HeH²⁺ in a hard spheroid

Let r₁ and r₂ be the distances from z = −0.5 and z = 0.5 on the axis. An electron is kept to r₁ + r₂ < 3, with ψ = 0 on the boundary and H = −½∇² − 1/r₁ − 2/r₂, in atomic units. Enclose E, the lowest level with L_z = 2, in the 3D continuum.

Bounds are rounded outwards (lower ones down, upper ones up), as are the least and greatest ratios before they are added. Gaps come from the printed numbers.

Removing the wall and merging the charges gives E ≥ −1/2.

With ξ, η = (r₁ ± r₂) and ψ = (x + iy)² f(ξ)g(η), 2r₁r₂(H − ε)ψ/ψ = α(ξ) + β(η), where
  αf = (1 − ξ²)f″ − 6ξf′ − (½εξ² + 3ξ)f,
  βg = (η² − 1)g″ + 6ηg′ + (½εη² − η)g.
For positive f and g that vanish at the wall, min α + min β ≥ 0 proves E ≥ ε, and max α + max β ≤ 0 proves E ≤ ε, since (H − ε)ψ/ψ then has one sign (Barta). Put ξ = 1 + 2t in f and η = 1 − 2t in g, with derivatives in t from now on. When a quotient's numerator and denominator are expanded in t^j(1 − t)^(n − j), it is a weighted mean of the ratios of their coefficients.

At ε = 4.9:
  αf = −(t + t²)f″ − (3 + 6t)f′ − (5.45 + 15.8t + 9.8t²)f, and a finite α needs f″(1) = −(9/2)f′(1),
  f = (1 − t)(50 − 39t − 13t² + 18t³ − 4t⁴) = 50 − 89t + 26t² + 31t³ − 22t⁴ + 4t⁵,
  α = (−5.5 + 15.55t − 38.95t² + 37.5t³ + 64.8t⁴ − 113.2t⁵ + 39.2t⁶)/(50 − 39t − 13t² + 18t³ − 4t⁴),
  with ratios −5.5/50 ≈ −0.110, −17.45/261 ≈ −0.067, −43.7/542 ≈ −0.081, −72.8/576 ≈ −0.126, 16.6/332 ≈ 0.050, 17.85/99 ≈ 0.180, −0.6/12 ≈ −0.050.
  βg = −(t − t²)g″ − (3 − 6t)g′ + (1.45 − 7.8t + 9.8t²)g,
  g = 7 + 3t − 7t² + 2t³,
  β = (1.15 + 23.75t − 92.95t² + 134.9t³ − 84.2t⁴ + 19.6t⁵)/(7 + 3t − 7t² + 2t³),
  with ratios 1.15/7 ≈ 0.164, 29.5/38 ≈ 0.776, 13.55/75 ≈ 0.181, 10.05/69 ≈ 0.146, 7.5/30 ≈ 0.250, 2.25/5 ≈ 0.450.
Since −0.13 + 0.14 > 0, E ≥ 4.9.

At ε = 5.2:
  αf = −(t + t²)f″ − (3 + 6t)f′ − (5.6 + 16.4t + 10.4t²)f,
  f = (1 − t)(31 − 18t − 19t² + 18t³ − 4t⁴) = 31 − 49t − t² + 37t³ − 22t⁴ + 4t⁵,
  α = (−26.6 + 41.4t − 12.8t² − 54t³ + 124.8t⁴ − 121.6t⁵ + 41.6t⁶)/(31 − 18t − 19t² + 18t³ − 4t⁴),
  with ratios −26.6/31 ≈ −0.8581, −118.2/168 ≈ −0.7036, −204.8/356 ≈ −0.5753, −223.2/382 ≈ −0.5843, −99/221 ≈ −0.4480, −37.8/66 ≈ −0.5727, −7.2/8 ≈ −0.9000.
  βg = −(t − t²)g″ − (3 − 6t)g′ + (1.6 − 8.4t + 10.4t²)g,
  g = 7 + 3t − 5t² − t³ + t⁴,
  β = (2.2 + 4t − 15.4t² + 23.6t³ − 6t⁴ − 18.8t⁵ + 10.4t⁶)/(7 + 3t − 5t² − t³ + t⁴),
  with ratios 2.2/7 ≈ 0.3143, 17.2/45 ≈ 0.3822, 37.6/115 ≈ 0.3270, 46/149 ≈ 0.3087, 45.4/103 ≈ 0.4408, 11.6/36 ≈ 0.3222, 0/5 ≈ 0.0000.
Since −0.447 + 0.441 < 0, E ≤ 5.2.

Polynomials fitted to flatten α and β do better, and are checked exactly. Numerical solutions guide the fits and each ε. The ranges are taken at ε ≈ E, and gaps are relative to the rise 5.55 above the free level for charge 3. Degree 3 gave no enclosure.
degree | range of α | range of β | lower | upper | relative gap | seconds
2 | 18 | 0.36 | 4 | 15 | 2.0 | 0.1
4 | 0.66 | 0.0099 | 4.87 | 5.29 | 0.076 | 0.1
6 | 0.0082 | 1.3e-4 | 5.0448 | 5.0496 | 8.6e-4 | 0.09
8 | 1.2e-4 | 1.0e-6 | 5.047062 | 5.047134 | 1.3e-5 | 0.1
11 | 4.6e-7 | 3.6e-10 | 5.04709758 | 5.04709785 | 4.9e-8 | 0.1
15 | 7.9e-10 | 3.3e-15 | 5.04709771528 | 5.04709771574 | 8.3e-11 | 0.2
α and β approach the separation constants −0.3281 and 0.3281 (uncertified).

Varying the wall's ξ:
wall's ξ | lower | upper
2.4 | 9.84185 | 9.84186
3 | 5.04709 | 5.04710
3.8 | 2.35534 | 2.35535
4.6 | 1.13564 | 1.13565